Two strictly correlated electrons in an exponential dot with an exponential core

In the continuous plane, two electrons have a density ρ that is the sum of a part ∝ exp(−2r), holding 1, and a part ∝ exp(−r), holding 1. Pairs at distance d repel with w = 1/d. V is the least mean repulsion of any plan, a joint distribution of the two positions with density ρ.

Bounds on the repulsion are rounded outwards (lower ones down, upper ones up). Gaps come from the printed numbers.

The distance is at most r₁ + r₂, with equality on opposite sides of the centre. Its mean is therefore at most ∫rρ = 1·1 + 1·2 = 3, and as w is falling and convex, V ≥ w(∫rρ) ≥ 0.333. Placing the second electron at −r₁ gives V ≤ ∫ρ/(4r) ≤ 0.750. Convexity also makes it best to match small radii with large ones, since swapping partners brings two distances closer together whenever one pair has both larger radii. With N(r) the mean number within r, the optimal plan has N(r₁) = t and N(r₂) = 2 − t, for t uniform in (0, 1). The two radii meet at r = 1.16.

To bound its energy, cut t into K equal slices. Since w is convex, a pair's mean repulsion in a slice is at least w at its mean distance (Jensen), and at most the chord of w there, drawn across all distances that the positions' ranges allow (w at the least, if they are unbounded). For K = 5, with the chords from unrounded radii:
t | inner radius | outer radius | mean distance | repulsion ≥ | ≤
0 to 0.2 | 0 to 0.345 | 3.10 to ∞ | 0.218 + 4.29 | 0.221 | 0.324
0.2 to 0.4 | 0.345 to 0.544 | 2.26 to 3.10 | 0.446 + 2.63 | 0.325 | 0.335
0.4 to 0.6 | 0.544 to 0.735 | 1.78 to 2.26 | 0.639 + 2.00 | 0.378 | 0.385
0.6 to 0.8 | 0.735 to 0.937 | 1.43 to 1.78 | 0.8345 + 1.597 | 0.411 | 0.417
0.8 to 1 | 0.937 to 1.16 | 1.16 to 1.43 | 1.048 + 1.294 | 0.426 | 0.432

Averaging over the slices, with the last upper bound standing for V in gap/V:
K | V ≥ | V ≤ | gap/V | time
1 | 0.333 | 0.859 | 148% | <0.01 s
2 | 0.346 | 0.474 | 36% | <0.01 s
5 | 0.3522 | 0.3786 | 7.4% | 0.01 s
20 | 0.35477 | 0.35751 | 0.77% | 0.03 s
100 | 0.355034 | 0.355297 | 0.074% | 0.1 s
500 | 0.355059 | 0.355090 | 0.0087% | 0.6 s

The dual certificate is the Kantorovich potential u, with u′(r) = w′(r + f), where f is the partner's radius, and u(∞) = 0. Then u(r₁) + u(r₂) − w(d) is greatest on the plan, where it equals 0.709, so V = ∫ρu − 0.709. Uncertified values:
r | N(r) | f | w(r + f) | u(r) | u(f)
0.066 | 0.010 | 6.63 | 0.149 | 0.709 | 0.150
0.15 | 0.047 | 4.83 | 0.201 | 0.706 | 0.204
0.29 | 0.150 | 3.44 | 0.268 | 0.698 | 0.279
0.45 | 0.303 | 2.595 | 0.328 | 0.684 | 0.354
0.59 | 0.449 | 2.12 | 0.369 | 0.667 | 0.411
0.73 | 0.595 | 1.79 | 0.397 | 0.646 | 0.461
0.88 | 0.745 | 1.52 | 0.417 | 0.621 | 0.505
1 | 0.858 | 1.35 | 0.426 | 0.600 | 0.535
1.2 | 1.029 | 1.13 | 0.429 | 0.563 | 0.576
1.6 | 1.304 | 0.830 | 0.412 | 0.491 | 0.630
2.3 | 1.613 | 0.531 | 0.353 | 0.388 | 0.674
3.4 | 1.844 | 0.296 | 0.271 | 0.282 | 0.698